Bottom of the lowest band, from local energies, in a rhombohedral lattice with space group R3̄m

A particle in the infinite continuum has H = −∇² + V, where

V = −C₁ + C₂
C₁ = cos(x + z) + cos(y − z) + cos(x − y − z)
C₂ = cos(2x − y) + cos(x − 2y) + cos(x + y)

The coordinates are the phases bᵢ·r of the conventional cell's reciprocal basis, so ∇² = ∂x² + ∂x∂y + ∂y² + 0.75∂z², with energies in units of ħ²b₁²/2m. Reciprocal vectors G = (h, j, l) have integer entries with j + l − h divisible by 3, and |G|² = h² + hj + j² + 0.75l². Bound the least energy E₀, which is measured from V's mean.

Bounds are rounded outwards (lower ones down, upper ones up). Percentages come from the printed numbers.

Term by term V ≥ −(1×3 + 1×3) = −6, and subdividing the cell proves V ≥ v = −2.01. To improve on E₀ ≥ −2.01, write H = (∇ + ∇S)†·(∇ + ∇S) + ε, with S real and periodic. Here ε = V + ∇²S − |∇S|² is the local energy of exp(−S). The first term is nonnegative and annihilates exp(−S), so min ε ≤ E₀ ≤ max ε (Barta).

Build S from C₁ and C₂. Each symmetrized wave C below has −∇²C = tC, so its coefficient in ∇Cᵢ·∇Cⱼ is that in CᵢCⱼ times (tᵢ + tⱼ − t)/2.

wave | t | size at most
C₁ | 1.75 | 3
C₂ | 3 | 3
C₃ = cos(x − 2z) + cos(y + 2z) + cos(x − y + 2z) | 4 | 3
C₄ = cos(2x − z) + cos(2y + z) + cos(2x − 2y + z) | 4.75 | 3
C₅ = cos(2x + 2z) + cos(2y − 2z) + cos(2x − 2y − 2z) | 7 | 3
C₆ = cos(3x − 2y − z) + cos(3x − y + z) + cos(2x − 3y − z) + cos(2x + y + z) + cos(x − 3y + z) + cos(x + 2y − z) | 7.75 | 6
C₇ = cos 3x + cos 3y + cos(3x − 3y) | 9 | 3
C₈ = cos(4x − 2y) + cos(2x − 4y) + cos(2x + 2y) | 12 | 3

C₁² = 3/2 + C₂ + C₃ + (1/2) C₅, so |∇C₁|² = 21/8 + (1/4) C₂ − (1/4) C₃ − (7/8) C₅
C₁C₂ = C₁ + C₄ + (1/2) C₆, so ∇C₁·∇C₂ = (3/2) C₁ − (3/4) C₆
C₂² = 3/2 + C₂ + C₇ + (1/2) C₈, so |∇C₂|² = 9/2 + (3/2) C₂ − (3/2) C₇ − (3/2) C₈

For S = s₁C₁ + s₂C₂, ε has mean −2.625 s₁² − 4.5 s₂², and its terms include C₁ times −1 − 1.75 s₁ − 3 s₁s₂ and C₂ times 1 − 3 s₂ − 0.25 s₁² − 1.5 s₂².

The coefficients −4/7 and 1/3 would make ∇²S cancel V. Tuned for a term-by-term estimate, S = −0.38 C₁ + 0.28 C₂ gives
ε = −0.73185 − 0.0158 C₁ + 0.0063 C₂ + 0.0361 C₃ + 0.12635 C₅ − 0.1596 C₆ + 0.1176 C₇ + 0.1176 C₈.
The waves add up to at most 2.2169 in size, so E₀ ≥ −2.949, which is no better than v.

Tuned for the true minimum, S = −0.28 C₁ + 0.22 C₂ gives
ε = −0.4236 − 0.3252 C₁ + 0.2478 C₂ + 0.0196 C₃ + 0.0686 C₅ − 0.0924 C₆ + 0.0726 C₇ + 0.0726 C₈.
At (π, π/2, π/2), ε ≈ −0.883, and subdivision proves −0.921 ≤ ε ≤ 2.56 everywhere.

Since min ε is concave in S, it can be maximized numerically, and then proved by subdivision. The listed waves join S in order of their terms' sizes in the last ε above. The shortfall is measured from the upper end of −0.6886 ≤ E₀ ≤ −0.6885, which Ritz's method and a Schur complement give in 753 fully symmetric functions (the ground state is positive, so it has that symmetry).

waves in S | rounded coefficients of C₁, C₂ | E₀ ≥ | relative shortfall | time
C₁ and C₂ | −0.28, 0.22 | −0.919 | 33% | 0.9 s
+ C₆, C₇ | −0.31, 0.24 | −0.860 | 25% | 1.4 s
+ C₃, C₄, C₅, C₈ | −0.34, 0.25 | −0.738 | 7.2% | 0.6 s
+ 8 more from the previous row's ε | −0.36, 0.26 | −0.700 | 1.7% | 0.99 s

The dual of the first row minimizes the energy over densities subject only to the uncertainty relation ⟨−∇²⟩ ≥ (49/64) ⟨C₁⟩²/⟨21/8 + (1/4) C₂ − (1/4) C₃ − (7/8) C₅⟩ and those for other mixtures of C₁ and C₂. These means are uncertified:

mean of | relaxed density | ground state
C₁ | 0.74 | 0.66
C₂ | −0.53 | −0.38
−∇² | 0.35 | 0.36

Second-order perturbation theory gives −1²×(3/2)/1.75 − 1²×(3/2)/3 ≈ −1.357, which is provably too low, by about 97% of |E₀|.